Quantum bond vibrations in a C₂₈H₁₆ skeleton with seven six-membered rings

In a Su–Schrieffer–Heeger model without Coulomb terms, 28 π electrons in all, each of spin ½, move on 28 carbon atoms, bonded along 1–2–3–4–5–6–7–8–9–10–11–12–13–14–9, 1–17–16–15–3, 5–10, 6–24–23–22–21–7, 8–18–19–20–21, 11–15, 18–28–27–26–25–19. The one-electron matrix h has −t on each of the 34 bonds, and each t is the coordinate of its own untruncated oscillator, with the potential (t − 1)²/κ and the quantum ω. In units of an unstrained bond's hopping, κ = 0.4 and ω = 0.2. Enclose the ground energy E, counted from the free oscillators' zero-point energy.

Bounds are rounded outwards (lower ones down, upper ones up), and both terms of a bond's energy are rounded so as to lower it. The tables' gaps come from the printed numbers.

At t = 1, det(x + h) = (x − 1)²(x + 1)²(x²⁴ − 32x²² + 444x²⁰ − 3520x¹⁸ + 17685x¹⁶ − 59011x¹⁴ + 133185x¹² − 202951x¹⁰ + 204436x⁸ − 129968x⁶ + 47702x⁴ − 8386x² + 400). The occupied Hückel levels are −2.642, −2.361, −2.068, −1.996, −1.669, −1.564, −1.374, −1.235, −1.143, −1.000, −1.000, −0.829, −0.690, −0.268, which before rounding give −39.677. A Lewis structure that doubles 1–17, 2–3, 4–5, 6–24, 7–8, 9–14, 10–11, 12–13, 15–16, 18–28, 19–25, 20–21, 22–23, 26–27, at t = 1.4, gives E ≤ −14·2.4 = −33.6.

At any geometry the electrons' energy is at least −tr|X|, with X = h − μ, and tr|X| ≤ tr(A + XA⁻¹X)/2 for every matrix A > 0. That is quadratic in the t's, so H lies above a set of softened harmonic oscillators. For μ = 0 and a diagonal A, each atom adds −A/2. A bond gains −ct², with c the mean of 1/A on its two atoms, and its ground energy is −c/(1 − κc) + (ω/2)(√(1 − κc) − 1).
A = 2, as in McClelland's bound, gives E ≥ −28·1 − 34(0.625 + 0.0106) = −49.6104. Better, take A = 1.8 on the 16 atoms with two bonds and 2.2 on the twelve atoms with three bonds:
ten bonds of type 2–2: c = 5/9, 1 − κc = 7/9, energy −0.7143 − 0.0119
twelve bonds of type 2–3: c = 50/99, 1 − κc = 79/99, energy −0.633 − 0.0107
twelve bonds of type 3–3: c = 5/11, 1 − κc = 9/11, energy −0.5556 − 0.0096
So E ≥ −(16·1.8 + 12·2.2)/2 − 10·0.7262 − 12·0.6437 − 12·0.5652 = −49.3688.

From above, relaxing the bonds to t = 1 + κp, with p the bond order, moves the levels to −3.21, −2.90, −2.55, −2.48, −2.07, −1.94, −1.72, −1.54, −1.41, −1.25, −1.21, −1.04, −0.89, −0.37, at an elastic cost of 4.744. From the unrounded levels, that determinant gives E ≤ −44.410, and mixing in states with one phonon and one electron–hole pair gives E ≤ −44.543 (50 ms). The unrounded levels' HOMO–LUMO gap goes from 0.537 to 0.740. The tables give upper minus lower bound relative to the upper bound's gain over Hückel, here 4.866. The choice A = |X|, with μ at the Fermi level, makes the inequality exact at one geometry. At the relaxed one its diagonal is 1.68, 1.62, 1.98, 1.53, 1.93, 1.92, 1.92, 1.86, 1.93, 1.91, 1.94, 1.61, 1.69, 1.61, 1.92, 1.64, 1.67, 1.93, 1.98, 1.50, 1.98, 1.58, 1.69, 1.59, 1.61, 1.68, 1.66, 1.63. The first two rows are worked above, and each later bound is a separate certificate with a full matrix A.
A | E ≥ | gap
a number | −49.6104 | 104%
by number of bonds | −49.3688 | 99%
|X| with every t ≈ 1.23 | −45.031 | 10%
|X| at the relaxed geometry | −44.975 | 8.9%
optimized (10 ms) | −44.960 | 8.6%

At the relaxed geometry the comparison potential touches the true one and is convex, so for classical nuclei that geometry is the global minimum (to 10⁻⁶ in energy). The optimized A leaves frequencies of 0.76 to 0.91 times ω. Against the determinant it loses 0.550, 2.5% of that in the potential's minimum and 97.5% in zero-point energy, while the phonon admixture gains 0.133. Uncertified:
bonds | Hückel p | relaxed t | mean t in the lower bound
1–2 | 0.71 | 1.29 | 1.28
1–17, 23–24 | 0.62 | 1.24 | 1.24
2–3 | 0.57 | 1.23 | 1.22
3–4 | 0.53 | 1.21 | 1.21
3–15, 8–18 | 0.53 | 1.22 | 1.21
4–5, 12–13 | 0.68 | 1.28 | 1.27
5–6 | 0.42 | 1.16 | 1.16
5–10 | 0.49 | 1.19 | 1.19
6–7 | 0.52 | 1.20 | 1.20
6–24 | 0.65 | 1.27 | 1.26
7–8 | 0.57 | 1.23 | 1.23
7–21 | 0.49 | 1.20 | 1.20
8–9 | 0.44 | 1.16 | 1.17
9–10 | 0.54 | 1.22 | 1.21
9–14 | 0.62 | 1.25 | 1.25
10–11 | 0.55 | 1.22 | 1.22
11–12 | 0.59 | 1.24 | 1.23
11–15 | 0.46 | 1.18 | 1.18
13–14 | 0.65 | 1.26 | 1.26
15–16, 19–20 | 0.59 | 1.24 | 1.24
16–17 | 0.70 | 1.28 | 1.28
18–19 | 0.50 | 1.20 | 1.20
18–28 | 0.56 | 1.22 | 1.22
19–25, 21–22 | 0.54 | 1.21 | 1.21
20–21 | 0.60 | 1.24 | 1.24
22–23 | 0.72 | 1.29 | 1.28
25–26 | 0.73 | 1.30 | 1.29
26–27 | 0.59 | 1.23 | 1.23
27–28 | 0.72 | 1.30 | 1.29

one change | range of relaxed t | E ≥, relaxed A | E ≥, optimized A | E ≤ | gap
ω = 0.03 | as above | −44.495 | −44.495 | −44.432 | 1.3%
ω = 0.3 | as above | −45.258 | −45.225 | −44.600 | 13%
ω = 0.5 | as above | −45.822 | −45.739 | −44.700 | 21%
ω = 1 | as above | −47.234 | −46.961 | −44.897 | 40%
κ = 0.1 | 1.04 to 1.07 | −41.016 | −41.014 | −40.898 | 9.5%
κ = 0.2 | 1.08 to 1.15 | −42.344 | −42.339 | −42.115 | 9.2%
κ = 0.3 | 1.12 to 1.22 | −43.663 | −43.653 | −43.330 | 8.8%
κ = 1.2 | 1.40 to 1.96 | −55.298 | −55.243 | −54.233 | 6.9%
κ = 1.5 | 1.47 to 2.23 | −59.130 | −59.061 | −57.877 | 6.5%